Bazley's projection for a perturbed oscillator on the line

(a) A particle on the line has H = −d²/dx² + V with V = V₀ + P, V₀ = 4x² and P = 2/(x⁴ + 1) (ħ²/2m = 1). E₀ is its lowest energy. Bound E₀ from below using only matrix elements of 1/P.
(b) As in (a), with P = 12/(x⁴ + 1).

Bounds are rounded outwards (lower ones down, upper ones up). Gaps and percentages come from the rounded numbers as printed.

(a) The ground state has no node, so work among even states. By symmetry all formulas are written for x > 0.

With V₀ alone the levels are eₙ = 2(4n + 1), so E₀ ≥ 2. As P > 0, Cauchy–Schwarz gives P ≥ Σ|φᵢ⟩(M⁻¹)ᵢⱼ⟨φⱼ| over the first few eigenfunctions, with Mᵢⱼ = (φᵢ, φⱼ/P). This leaves all other levels unmoved. Here 1/P = x⁴/2 + 1/2. In units of ‖φ₀‖², integrals are averages over e^(−2x²), with ⟨xⁿ⁺²⟩/⟨xⁿ⟩ = (n + 1)/4.

Start with φ₀ = e^(−x²):
  M₀₀ = ⟨1/2 + x⁴/2⟩ = 1/2 + 3/32 = 19/32
The lowest level moves to 2 + 32/19 = 70/19, which is under e₁ = 10 and so bounds E₀.

Add φ₁ = (1 − 4x²)e^(−x²), of energy 10 and squared norm 2:
  M₀₁ = ⟨1/2 − 2x² + x⁴/2 − 2x⁶⟩ = 1/2 − 1/2 + 3/32 − 15/32 = −3/8
  M₁₁ = ⟨1/2 − 4x² + 17x⁴/2 − 4x⁶ + 8x⁸⟩ = 1/2 − 1 + 51/32 − 15/16 + 105/32 = 55/16
On this span the operator is diag(e) + M⁻¹diag(‖φ‖²) = [[3706/973, 384/973], [192/973, 10338/973]]. Its characteristic equation 973E² − 14044E + 39300 = 0 has no root below 3.7974, which is under e₂ = 18 and so bounds E₀.

Upper bound. Take ψ = (1 + x²/2 + x⁴ + x⁶/2)φ with φ = e^(−2x²), where the prefactor cancels the denominator of P. Averaging over the normalized φ², ⟨xⁿ⁺²⟩/⟨xⁿ⟩ = (n + 1)/8, so ⟨x²⟩ = 1/8, ⟨x⁴⟩ = 3/64, ⟨x⁶⟩ = 15/512, ⟨x⁸⟩ = 105/4096, ⟨x¹⁰⟩ = 945/32768, ⟨x¹²⟩ = 10395/262144 and ⟨x¹⁴⟩ = 135135/2097152. Then
  norm = ⟨x¹²/4 + x¹⁰ + 3x⁸/2 + 2x⁶ + 9x⁴/4 + x² + 1⟩ = 10395/1048576 + 945/32768 + 315/8192 + 15/256 + 27/256 + 1/8 + 1 = 1432635/1048576
  kinetic = ⟨4x¹⁴ + 4x¹² − 7x¹⁰ + 8x⁸ + 10x⁶ − 12x⁴ + 9x²⟩ = 135135/524288 + 10395/65536 − 6615/32768 + 105/512 + 75/256 − 9/16 + 9/8 = 668487/524288
  potential = ⟨x¹⁴ + 4x¹² + 6x¹⁰ + 17x⁸/2 + 11x⁶ + 13x⁴/2 + 6x² + 2⟩ = 135135/2097152 + 10395/65536 + 2835/16384 + 1785/8192 + 165/512 + 39/128 + 3/4 + 2 = 8369599/2097152
and E₀ ≤ (668487/524288 + 8369599/2097152)/(1432635/1048576) < 3.8543.

So 3.7974 ≤ E₀ ≤ 3.8543, a gap of 3.2% of the shift that P causes (1.80). Numerically (uncertified) E₀ ≈ 3.80420. On the same scale the lower bounds 2.0000, 3.6842 and 3.7974 miss it by 100%, 6.7% and 0.38%, and the upper by 2.8%.

(b) With V₀ alone the levels are eₙ = 2(4n + 1), so E₀ ≥ 2. Here 1/P = x⁴/12 + 1/12.

Start with φ₀ = e^(−x²):
  M₀₀ = ⟨1/12 + x⁴/12⟩ = 1/12 + 1/64 = 19/192
The lowest level moves to 2 + 192/19 = 230/19, but e₁ = 10 stays put and caps the bound.

Add φ₁ = (1 − 4x²)e^(−x²), of energy 10 and squared norm 2:
  M₀₁ = ⟨1/12 − x²/3 + x⁴/12 − x⁶/3⟩ = 1/12 − 1/12 + 1/64 − 5/64 = −1/16
  M₁₁ = ⟨1/12 − 2x²/3 + 17x⁴/12 − 2x⁶/3 + 4x⁸/3⟩ = 1/12 − 1/6 + 17/64 − 5/32 + 35/64 = 55/96
On this span the operator is diag(e) + M⁻¹diag(‖φ‖²) = [[12506/973, 2304/973], [1152/973, 13378/973]]. Its characteristic equation 973E² − 25884E + 169220 = 0 has no root below 11.56, which is under e₂ = 18 and so bounds E₀.

Upper bound. Take ψ = (1 + x² + x⁴ + x⁶)φ with φ = e^(−3x²/2), where the prefactor cancels the denominator of P. Averaging over the normalized φ², ⟨xⁿ⁺²⟩/⟨xⁿ⟩ = (n + 1)/6, so ⟨x²⟩ = 1/6, ⟨x⁴⟩ = 1/12, ⟨x⁶⟩ = 5/72, ⟨x⁸⟩ = 35/432, ⟨x¹⁰⟩ = 35/288, ⟨x¹²⟩ = 385/1728 and ⟨x¹⁴⟩ = 5005/10368. Then
  norm = ⟨x¹² + 2x¹⁰ + 3x⁸ + 4x⁶ + 3x⁴ + 2x² + 1⟩ = 385/1728 + 35/144 + 35/144 + 5/18 + 1/4 + 1/3 + 1 = 4441/1728
  kinetic = ⟨9x¹⁴ − 18x¹² + 3x¹⁰ + 12x⁸ − 5x⁶ − 2x⁴ + x²⟩ = 5005/1152 − 385/96 + 35/96 + 35/36 − 25/72 − 1/6 + 1/6 = 1525/1152
  potential = ⟨4x¹⁴ + 8x¹² + 12x¹⁰ + 28x⁸ + 36x⁶ + 32x⁴ + 28x² + 12⟩ = 5005/2592 + 385/216 + 35/24 + 245/108 + 5/2 + 8/3 + 14/3 + 12 = 75877/2592
and E₀ ≤ (1525/1152 + 75877/2592)/(4441/1728) < 11.91.

So 11.56 ≤ E₀ ≤ 11.91, a gap of 3.6% of the shift that P causes (9.85). Numerically (uncertified) E₀ ≈ 11.848. On the same scale the lower bounds 2.00, 10.00 and 11.56 miss it by 100%, 19% and 2.9%, and the upper by 0.63%.